Which solvable potential comes closest to the Deutsch potential?

In the continuum in three dimensions, H = −½∇² + V(r) in atomic units, with V(r) = −(1 − e^(−0.1r))/r. With n radial nodes, bound the levels (n = 0, ℓ = 0), (n = 0, ℓ = 1), (n = 0, ℓ = 2) and (n = 1, ℓ = 1) by pointwise comparison with solvable potentials. Errors, in brackets, are relative to the binding energy.

Bounds are rounded outwards (lower ones down, upper ones up). Errors and the gap come from the printed numbers.

Let U be V plus the centrifugal term. If U − W ≥ c everywhere, min–max puts each level above c plus W's level, and U − W ≤ c puts it below. Each c is proved in interval arithmetic, for rounded parameters. Only some of the forms tried are listed. On each side the last is the best, leaving aside any that barely improves on a simpler one. Errors are measured from the middle of the node count's interval.

For n = 0, ℓ = 0, U = −(1 − e^(−0.1r))/r, and a validated node count gives −0.055650 < E < −0.055649.
- The Coulomb form, W = ½[s(s − 1)/r² − b/r], has the level ½[−b²/(2n + 2s)²]. With s = 1 and b = 0.297: W = −0.1485/r and U − W ≥ −0.05072, tightest at r ≈ 6.8. Adding ½[−(0.297/2)²] ≈ −0.01103 gives E ≥ −0.0618 (11%).
- The Pöschl–Teller form, W = ½[α²s(s − 1)/sinh²(αr) − α²b(b + 1) sech²(αr)], has the level ½[−α²(b − s − 2n)²] if b > s + 2n. With α = 0.094, s = 0.93 and b = 2.65: W = −0.0002876118/sinh²(0.094r) − 0.042733105 sech²(0.094r) and U − W ≥ −0.043433, tightest at r ≈ 3.3 and 11. Adding ½[−(0.094·1.72)²] ≈ −0.013070 gives E ≥ −0.05651 (1.5%).
- From below, the search found no gain from moving s away from 1 in the Coulomb form.
- The oscillator form, W = ½[s(s − 1)/r² + b²r²], has the level ½[b(4n + 2s + 1)]. With s = 1 and b = 0.0172: W = 0.00014792r² and U − W ≤ −0.07789, tightest at r ≈ 9.3. Adding ½[0.0172·3] ≈ 0.02580 gives E ≤ −0.0520 (6.6%).
- Pöschl–Teller, with α = 0.051, s = 1 and b = 7.4: W = −0.08083908 sech²(0.051r) and U − W ≤ 0.00002, tightest at r ≈ 8.8 and ∞. Adding ½[−(0.051·6.4)²] ≈ −0.05327 gives E ≤ −0.0532 (4.4%).
- The trigonometric Rosen–Morse form, W = ½[s(s − 1)α²/sin²(αr) − bα cot(αr)], has the level ½[−b²/(2n + 2s)² + α²(n + s)²] inside a wall at π/α. With α = 0.11, s = 1.4 and b = 0.382: W = 0.003388/sin²(0.11r) − 0.02101 cot(0.11r) and U − W ≤ −0.05643, tightest at r ≈ 3.8 and 13. Adding ½[0.154² − (0.382/2.8)²] ≈ 0.00255 gives E ≤ −0.0538 (3.3%).
- From above, the search found no gain from moving s away from 1 in the oscillator form.
The gap is 4.9%. This is how far the two best curves lie from U:
r | 2.2 | 4.7 | 8.5 | 13 | 19
probability inside r | 2% | 15% | 50% | 83% | 98%
Pöschl–Teller, below | 0.00126 | 0.00040 | 0.00036 | 0.00016 | 0.00325
trigonometric Rosen–Morse, above | 0.00721 | 0.00027 | 0.00066 | 0.00001 | 0.00483

For n = 0, ℓ = 1, U = −(1 − e^(−0.1r))/r + 1/r², and a validated node count gives −0.040941 < E < −0.040940.
- Coulomb, with s = 2 and b = 0.672: W = 1/r² − 0.336/r and U − W ≥ −0.03024, tightest at r ≈ 12. Adding ½[−(0.672/4)²] ≈ −0.01411 gives E ≥ −0.0444 (8.5%).
- Pöschl–Teller, with α = 0.061, s = 1.82 and b = 4.39: W = 0.0027766102/sinh²(0.061r) − 0.04402333705 sech²(0.061r) and U − W ≥ −0.028995, tightest at r ≈ 7.6 and 18. Adding ½[−(0.061·2.57)²] ≈ −0.012288 gives E ≥ −0.04129 (0.85%).
- Kratzer, with s = 3.79 and b = 2.12: W = 5.28705/r² − 1.06/r and U − W ≤ 0.00034, tightest at r ≈ 12 and 140. Adding ½[−(2.12/7.58)²] ≈ −0.03911 gives E ≤ −0.0387 (5.5%).
- Pöschl–Teller, with α = 0.04, s = 2 and b = 8.99: W = 0.0016/sinh²(0.04r) − 0.07184808 sech²(0.04r) and U − W ≤ 0.00002, tightest at r ≈ 13 and ∞. Adding ½[−(0.04·6.99)²] ≈ −0.03909 gives E ≤ −0.0390 (4.7%).
- Trigonometric Rosen–Morse, with α = 0.057, s = 2.63 and b = 0.889: W = 0.00696406905/sin²(0.057r) − 0.0253365 cot(0.057r) and U − W ≤ −0.037453, tightest at r ≈ 7.9 and 18. Adding ½[0.14991² − (0.889/5.26)²] ≈ −0.003046 gives E ≤ −0.04049 (1.1%).

For n = 0, ℓ = 2, U = −(1 − e^(−0.1r))/r + 3/r², and a validated node count gives −0.030507 < E < −0.030506.
- Coulomb, with s = 3 and b = 1.04: W = 3/r² − 0.52/r and U − W ≥ −0.0175, tightest at r ≈ 17. Adding ½[−(1.04/6)²] ≈ −0.01502 gives E ≥ −0.0326 (6.9%).
- Pöschl–Teller, with α = 0.047, s = 2.68 and b = 5.61: W = 0.0049729008/sinh²(0.047r) − 0.04095717945 sech²(0.047r) and U − W ≥ −0.021217, tightest at r ≈ 12 and 24. Adding ½[−(0.047·2.93)²] ≈ −0.009482 gives E ≥ −0.03070 (0.63%).
- Pöschl–Teller, with α = 0.033, s = 3 and b = 10.3: W = 0.003267/sinh²(0.033r) − 0.063374355 sech²(0.033r) and U − W ≤ 0.00005, tightest at r ≈ 19 and ∞. Adding ½[−(0.033·7.3)²] ≈ −0.02902 gives E ≤ −0.0289 (5.3%).
- Kratzer, with s = 4.65 and b = 2.32: W = 8.48625/r² − 1.16/r and U − W ≤ 0.001189, tightest at r ≈ 16 and 63. Adding ½[−(2.32/9.3)²] ≈ −0.031116 gives E ≤ −0.02992 (1.9%).
- Trigonometric Rosen–Morse, with α = 0.032, s = 3.88 and b = 1.46: W = 0.0057212928/sin²(0.032r) − 0.02336 cot(0.032r) and U − W ≤ −0.020345, tightest at r ≈ 12 and 24. Adding ½[0.12416² − (1.46/7.76)²] ≈ −0.009991 gives E ≤ −0.03033 (0.58%).

For n = 1, ℓ = 1, U = −(1 − e^(−0.1r))/r + 1/r², and a validated node count gives −0.026428 < E < −0.026427.
- Coulomb, with s = 2 and b = 1.03: W = 1/r² − 0.515/r and U − W ≥ −0.01779, tightest at r ≈ 17. Adding ½[−(1.03/6)²] ≈ −0.01473 gives E ≥ −0.0326 (23%).
- Pöschl–Teller, with α = 0.048, s = 1.77 and b = 6.04: W = 0.0015700608/sinh²(0.048r) − 0.0489848832 sech²(0.048r) and U − W ≥ −0.021101, tightest at r ≈ 7.1 and 30. Adding ½[−(0.048·2.27)²] ≈ −0.005936 gives E ≥ −0.02704 (2.3%).
- Pöschl–Teller, with α = 0.028, s = 2 and b = 11.6: W = 0.000784/sinh²(0.028r) − 0.05729472 sech²(0.028r) and U − W ≤ 0, tightest at r ≈ 23 and ∞. Adding ½[−(0.028·7.6)²] ≈ −0.02264 gives E ≤ −0.0226 (14%).
- Kratzer, with s = 4 and b = 2.24: W = 6/r² − 1.12/r and U − W ≤ 0.00073, tightest at r ≈ 14 and 82. Adding ½[−(2.24/10)²] ≈ −0.02509 gives E ≤ −0.0243 (8.1%).
- Trigonometric Rosen–Morse, with α = 0.035, s = 2.88 and b = 1.21: W = 0.00331632/sin²(0.035r) − 0.021175 cot(0.035r) and U − W ≤ −0.022822, tightest at r ≈ 30. Adding ½[0.1358² − (1.21/7.76)²] ≈ −0.002936 gives E ≤ −0.02575 (2.6%).

By these comparisons, the step from (n = 0, ℓ = 2) up to (n = 1, ℓ = 1) is between 0.0032 and 0.0050, which proves their order.